30 particles with the Gaussian core exp(−4r²) in a periodic 3D cell

30 identical classical particles lie in a periodic cell of volume 30, which is a 2 : 2 : 1 box. They and their images interact by v(r) = exp(−4r²). Enclose e₀, the least value of the energy per particle e.

Bounds are rounded outwards (lower ones down, upper ones up). Gaps come from the printed bounds.

The edges are 3.915, 3.915, 1.957, and the wave exp(2πik·x) with indices (n₁ n₂ n₃) has k² = q/15.326, where q = n₁² + n₂² + 4n₃². Take Ewald's split v = s + w with s = v and w = 0, as this Gaussian is narrow, and let a hat denote the Fourier transform. Then e = b + ½ Σ s(r) + ½ Σ m ŵ(k). The first sum is over a particle's partners and images, averaged over particles, and the second over k ≠ 0, with m = |Σ exp(2πik·x)|²/900. The constant is b = [ŵ(0) − w(0)]/2 = 0. Both sums are nonnegative, so e₀ ≥ 0.

A Bravais lattice fits if its reciprocal basis has integer indices with determinant ±30. The best found are:
basis | q | first three r (partners) | ½ Σ s | e, at most
(3 −2 −1) (1 1 2) (3 3 0) | 17, 18, 18 | 1.046 (2), 1.107 (2), 1.124 (4) | 0.0407 | 0.0407
(1 0 2) (3 −2 −1) (0 4 −1) | 17, 17, 20 | 1.06 (2), 1.084 (4), 1.174 (4) | 0.0409 | 0.0409
(0 0 2) (1 4 1) (4 1 1) | 16, 21, 21 | 1.076 (4), 1.107 (2), 1.124 (4) | 0.0411 | 0.0411
(0 0 2) (1 4 0) (4 1 −1) | 16, 17, 21 | 1.076 (4), 1.107 (2), 1.117 (4) | 0.041704 | 0.0418
The best of 304 numerical descents is lower by 0.0010. A particle's nearest partners average 0.67 at 1.08, 4.67 at 1.10–1.11, 4 at 1.12, 1.33 at 1.15 and 1.33 at 1.21, and its verified energy gives e₀ ≤ 0.0397.

Following Delsarte and Yudin, move a function g(x) = Σ g_k cos(2πk·x)/30 from the first sum to the second. Both stay nonnegative if g lies below s summed over images and g_k ≥ −ŵ(k), and the bound rises by [g₀ − g(0)]/2. Linear programs find g, and Taylor bounds on boxes prove the inequality. Gaps are relative to the 0.0397 between b and the upper bound. The relaxed (dual) optimum can give an unused wave an impossible m ≤ −0.002, and the first with k² < 5.5 is named.
q up to | waves | lower bound | gap | violated | seconds
5 | 30 | 0.0077 | 81% | m(1 1 1) = −0.37 | 0.2
10 | 78 | 0.0285 | 28% | m(2 2 1) = −0.38 | 0.2
18 | 168 | 0.0358 | 9.8% | m(3 0 2) = −0.010 | 0.4
37 | 470 | 0.0372 | 6.3% | m(1 1 3) = −0.22 | 1.2
56 | 910 | 0.0379 | 4.5% | m(7 2 1) = −0.0037 | 2.3
74 | 1368 | 0.0379 | 4.5% | m(3 2 4) = −0.038 | 2.9
So 0.0379 ≤ e₀ ≤ 0.0397.

Some waves of the best certificate, with m averaged over those related by symmetry (uncertified; 0 means zero within the solvers' tolerance):
indices | number | q | k | g_k | m, relaxed | m, trial
(1 0 0) | 4 | 1 | 0.255 | 0.212 | 0 | 0
(1 1 0) | 4 | 2 | 0.361 | 0.169 | 0 | 2×10⁻⁶
(0 0 1) | 2 | 4 | 0.511 | 0.103 | 0 | 0
(2 2 1) | 8 | 12 | 0.885 | 0.00805 | 0 | 0
(3 0 1) | 8 | 13 | 0.921 | 0.00496 | 0 | 0
(3 2 0) | 8 | 13 | 0.921 | 0.00544 | 0 | 0
(3 1 1) | 16 | 14 | 0.956 | 0.0029 | 0 | 0
(0 0 2) | 2 | 16 | 1.022 | 0 | 0.38 | 0.26
(4 0 0) | 4 | 16 | 1.022 | 0.00049 | 0 | 0
(1 0 2) | 8 | 17 | 1.053 | 0.00013 | 0 | 0
(3 2 1) | 16 | 17 | 1.053 | 0 | 0.058 | 0.064
(4 1 0) | 8 | 17 | 1.053 | 0 | 0.035 | 0
(1 1 2) | 8 | 18 | 1.084 | 0.00019 | 0 | 0.19
(3 3 0) | 4 | 18 | 1.084 | 0 | 0.15 | 0.50
(2 0 2) | 8 | 20 | 1.142 | 0 | 0.040 | 0
(4 0 1) | 8 | 20 | 1.142 | 0 | 0.13 | 0
(4 2 0) | 8 | 20 | 1.142 | 0 | 0.13 | 0
(2 1 2) | 16 | 21 | 1.171 | 0 | 0.12 | 0
(4 1 1) | 16 | 21 | 1.171 | 0 | 0.26 | 0.37
(3 3 1) | 8 | 22 | 1.198 | 0 | 0.22 | 0
(5 0 1) | 8 | 29 | 1.376 | 0.00058 | 0 | 0.13
Over all waves, and from unrounded values, the trial's ½ Σ (ŵ + g_k) m is 41% of the gap, with 18% from (5 0 1), and its pairs' s − g is the rest.

The infinite fcc crystal has e = 0.0390. That lies within the enclosure, so no frustration is proved.